⁵¹Mn in the d3/2–f7/2 shell model with a quadrupole force

⁵¹Mn is modelled as nine protons and ten neutrons outside an inert ³²S core, in the finite basis of the orbits 0d3/2 and 0f7/2 at ε = 0 and 2.9 MeV. They interact only through the force −0.15 MeV·(r₁r₂/b²)² P₂(cos θ₁₂) between distinct nucleons, for oscillator orbitals of length b. Bound the ground-state energy E, the lowest of 1,362 levels.

Bounds are rounded outwards (lower ones down, upper ones up). Gaps come from the printed numbers.

Diagonal elements of the interaction V, in MeV:
d3/2–d3/2, J = 0…3: −0.367, −0.073, 0.221, −0.073
d3/2–f7/2, J = 2…5: −0.338, 0.113, 0.292, −0.158 (T = 0) and −0.338, 0.113, 0.292, −0.158 (T = 1)
f7/2–f7/2, J = 0…7: −0.723, −0.585, −0.338, −0.034, 0.241, 0.379, 0.241, −0.338
Between J = 0 pairs in d3/2, f7/2, V ≈ [−0.367, 0; 0, −0.723].

Average over all determinants of protons (d3/2)⁴ (f7/2)⁵, neutrons (d3/2)⁴ (f7/2)⁶. Pair counts times means of the unrounded V, isospin 0 then 1, are 10·(−0.0735) + 18·0.1225 for d3/2–d3/2 and 16.875·(−0.0804) + 38.125·0.1033 for f7/2–f7/2, with a mean of 0 for the other 88 pairs. With Σε = 31.9, this centroid gives E ≤ 35.96.

H is the sum over 171 pairs of V + (ε₁ + ε₂)/18, whose lowest eigenvalues, with their (J, T), are at least −0.401 (0⁺, 1), −0.368 (0⁺, 1), −0.264 (1⁺, 0), −0.177 (2⁻, 0) and −0.177 (2⁻, 1). So E ≥ 171·(−0.401) ≥ −68.58. By Sasaki's bound one pair state holds at most (19 − 1)/2 = 9 pairs, so filling the multiplets gives E ≥ 27·(−0.401) + 27·(−0.368) + 27·(−0.264) + 45·(−0.177) + 45·(−0.177) ≥ −43.83.

Minimizing ⟨H⟩ over two-body density matrices that obey necessary conditions gives a lower bound. Coupled to good angular momentum, the matrix has 24 entries, with ⟨T²⟩ ≥ 3/4. D, Q and G require ⟨O†O⟩ ≥ 0 for O = aa, a†a† and a†a, and T1 and T2 require ⟨O†O + OO†⟩ ≥ 0 for a†a†a† and a†a†a, in blocks labelled by the rank, parity and isospin of O. Where a row's optimum clearly violates a block not yet imposed, one is named.
conditions | blocks, largest size | E ≥ | gap | violated eigenvalue | time
D | 16, 2 | −68.57 | 3555% | G(1⁺, 0): −20 | 20 ms
DQ | 32, 2 | 28.30 | 168% | G(1⁺, 0): −0.94 | 30 ms
DG | 40, 2 | 30.22 | 101% | Q(5⁺, 0): −0.21 | 40 ms
DQG | 56, 2 | 31.97 | 40% | T2(1/2⁻, 1/2): −0.11 | 40 ms
+T1 | 89, 7 | 31.97 | 40% | T2(1/2⁻, 1/2): −0.11 | 80 ms
+T2 | 128, 20 | 32.52 | 20% | – | 0.2 s
From above, Hartree–Fock (0.1 s) gives 33.60 and diagonalization in the better parity sector (678 states, 0.2 s) gives 33.10. So 32.52 ≤ E ≤ 33.10 MeV, with the lower bound from the +T2 row, whose own certificate isn't printed. Gaps to that upper bound are shares of 2.86 MeV, the trial state's gain below the centroid.

In the trial state, the DQG certificate's squares make up its gap of 1.13 MeV (G 72%, Q 28%). Of its 24 G blocks, these matter most. Listed, from unrounded values, are the lowest eigenvalue at the DQ optimum, the MeV lost if the block is dropped, and its squares' value in the trial state.
block | eigenvalue | loss | value
(1⁺, 0) | −0.94 | 0.90 | 0.13
(3⁺, 0) | −0.94 | 0.22 | 0.33
(1⁺, 1) | −0.10 | 0.12 | 0.34

The orbits' occupations (uncertified), and the number of pairs in the fullest J = 0 isotriplet, with I the total spin:
optimum | d3/2 | f7/2 | pairs | ⟨I²⟩
DQ | 8.00 | 11.00 | 11.13 | −236.3
DQG | 8.00 | 11.00 | 3.00 | 0.0
+T1 | 8.00 | 11.00 | 3.00 | 0.0
+T2 | 8.00 | 11.00 | 3.00 | 0.0
Hartree–Fock | 8.00 | 11.00 | 3.00 | 21.7
diagonalization | 8.00 | 11.00 | 3.00 | 8.8
The +T2 optimum is still no state, as an odd number of nucleons has ⟨I²⟩ ≥ 3/4.

The lowest level of each of these spins, with the same H, has these two lower bounds and upper bound:
I | DQG | +T2 | E ≤
1/2 | 31.98 | 32.53 | 34.71
3/2 | 32.03 | 32.57 | 34.17
5/2 | 32.10 | 32.64 | 33.10
7/2 | 32.21 | 32.76 | 33.31
9/2 | 32.34 | 32.91 | 33.76
11/2 | 32.50 | 33.10 | 33.89
13/2 | 32.70 | 33.33 | 34.68
These figures can't order I = 1/2, 3/2, 7/2, 9/2 or 11/2 against I = 5/2. Above the I = 5/2 level, I = 13/2 lies at 0.23 to 2.04 MeV.